Ground-state conditions on ⟨X⟩ for the transverse-field Ising ferromagnet on a 1/8-depleted square lattice, J = (−1, −1), h = 1

Spins 1/2 with Pauli matrices X, Y, Z sit on an infinite square lattice with 1/8 of its sites removed. Its 2D cell has seven sites (A1, A2, B, C1 to C4), and C4(1,0) is C4 shifted by (1,0) cells. Each cell's twelve bonds form two symmetry classes:
class 1, J₁ = −1: A1–C1, A1–C2, A1–C3, A1–C4(1,0), A2–C1, A2–C2(0,−1), A2–C3(−1,−1), A2–C4 (making a connected net)
class 2, J₂ = −1: B–C1, B–C2, B–C3(−1,0), B–C4 (making four-arm stars)
H = Σ J ZᵢZⱼ − h Σ Xᵢ counts each bond once, with h = 1. Bound x(B), the mean of ⟨X⟩ over the B sites, from both sides, for every periodic state that has the least energy per site, e.

Bounds and ranges are rounded outwards (lower ends down, upper ends up). Widths and percentages come from the printed numbers.

Let z₁, z₂ be the means of ⟨ZZ⟩ over each class and x(A), x(B), x(C) those of ⟨X⟩ over each letter's sites. Then e = −(8/7)z₁ − (4/7)z₂ − (2/7)x(A) − (1/7)x(B) − (4/7)x(C). A ground state is stationary, ⟨[H, O]⟩ = 0 for any local O. It is also stable, ⟨P†[H, P]⟩ ≥ 0, as no local operator P can lower its energy (Bratteli–Kishimoto–Robinson). Both conditions are linear in the state, so they survive averaging over symmetries.

Call B site 0 and its neighbours C1, C2, C4, C3(−1,0) sites 1 to 4. Then
  [H, Z₀]/2i = Y₀
  [H, Y₀]/2i = −Z₀ + X₀Z₁ + X₀Z₂ + X₀Z₃ + X₀Z₄
For P = aZ₀ + ibY₀, stability reads a²(x(B)) + 2ab(1) + b²(x(B) + 4z₂) ≥ 0 for all real a and b. So x(B) > 0 and, since |⟨ZZ⟩| ≤ 1, the determinant gives x(B)² + 4x(B) ≥ 1. That alone proves x(B) ≥ 0.236.
Stationarity of Y₀Z₁, with equivalent strings merged, is
  x(B) + ⟨Y₀Y₁⟩ − z₂ + 2⟨X₀Z₁Z₂⟩ + ⟨X₀Z₁Z₄⟩ = 0.

Any state bounds e from above. These repeat a unit along the given cell vectors, perhaps with commuting or disjoint gates on top, so that interval arithmetic can evaluate them on the infinite lattice.
optimized unit | repeated by | e ≤
seven unentangled spins | (1,0) (0,1) | −1.8626
seven spins with 12 commuting gates exp(−iθSᶻSᶻ), one a bond, in local axes | (1,0) (0,1) | −1.8638
one 14-site cluster | (1,1) (1,−1) | −1.8635
one 14-site cluster joined by three 4-site gates | (1,0) (0,2) | −1.8638

The matrix ⟨P†Q⟩ over any list of operators is positive semidefinite in every state. A ground state averaged over symmetries keeps its energy, so entries can be equated under translations and 8 point operations, and many vanish or coincide by spin symmetries and time reversal. Optimizing over the remaining entries, or moments, is a semidefinite program, whose dual certificate is verified in interval arithmetic. Lists are centred on A1, B and C1, with 1 included, and reach is the sum of an operator's sites' distances from the centre, in bonds. This positivity uses X, Y, Z to reach 2 (33+27+33); H's own bond strings to reach 5 (28+20+24); other Pauli strings on bonds to reach 1 (32+32+24); products of spins two steps apart to reach 2 (108+90+90). Stability uses X, Y, Z to reach 2 (33+27+33); bond strings to reach 1 (36+36+27). The equations come from those short products O of two listed operators whose commutator needs no new moment. Each row minimizes and maximizes x(B), and also e where no trial energy is assumed.
row | constraints | moments | equations | x(B) | width, of the possible 2 | e | seconds for x(B)
1 | positivity, and e at most the unentangled state's | 1119 | 0 | 0.172 to 0.361 | 9.5% | ≥ −1.8653 | 3
2 | positivity, and e at most the best trial state's | 1119 | 0 | 0.196 to 0.337 | 7.1% | ≥ −1.8653 | 4
3 | positivity and stationarity, with no trial state | 1119 | 36 | −1.000 to 1.000 | 100% | −1.8650 to 1.8650 | 2
4 | row 3, and stability for P on one site | 1119 | 36 | 0.255 to 0.893 | 32% | −1.8650 to −1.0333 | 3
5 | row 3, and stability for sums of one-site operators | 1177 | 58 | 0.256 to 0.862 | 30% | −1.8650 to −1.1378 | 4
6 | row 5, with bond strings in those sums | 1363 | 124 | 0.261 to 0.743 | 24% | −1.8649 to −1.2985 | 5
7 | row 6 without stationarity | 1363 | 0 | 0.261 to 0.809 | 27% | −1.8652 to −1.2621 | 6
8 | row 6, and e at most the best trial state's | 1363 | 124 | 0.261 to 0.272 | 0.55% | ≥ −1.8649 | 8
9 | row 8 with longer lists | 3218 | 329 | 0.261 to 0.267 | 0.30% | ≥ −1.8643 | 67

Row 9 takes X, Y, Z to reach 3 (69+51+57); three-spin products to reach 2 (162+162+81) for positivity and X, Y, Z to reach 3 (69+51+57) for stability. The trial energy alone (row 2) leaves a window of 0.141, stability and stationarity alone (row 6) leave 0.482, and together (row 8) they leave 0.011. With no wavefunction at all, the conditions prove e ≤ −1.2985, which is weaker than even the unentangled state.

The rows' certificates aren't printed. Row 9 gives the best lower bound on e, and a trial state the best upper one. So −1.8643 ≤ e ≤ −1.8638. Quantum Monte Carlo on 1008 sites at temperature 1/10 gives an uncertified −1.8640 ± 0.0003.
The result is 0.261 ≤ x(B) ≤ 0.267, from row 9. The unentangled state has 0.256, which is ruled out, and the best trial state has 0.261. Row 8 also bounds other symmetry-averaged means:
mean | proved range
z₁ | 0.906 to 0.912
z₂ | 0.905 to 0.912
x(A) | 0.261 to 0.272
ZZ on A1–B (2 steps apart) | 0.923 to 0.931
ZZ on A1–A2 (2 steps apart) | 0.923 to 0.931
ZZ on A1–C4 (3 steps apart) | 0.901 to 0.911

At other fields, row 6 needs no trial state to give:
h | x(B) | e | width of e's range, relative to its lower end
0.25 | 0.062 to 0.614 | −1.7236 to −0.6132 | 64%
0.5 | 0.126 to 0.694 | −1.7516 to −0.8229 | 53%
0.75 | 0.192 to 0.726 | −1.7985 to −1.0636 | 41%
1.25 | 0.334 to 0.764 | −1.9516 to −1.5284 | 22%
1.5 | 0.412 to 0.791 | −2.0597 to −1.7561 | 15%
2 | 0.585 to 0.853 | −2.3441 to −2.2126 | 5.6%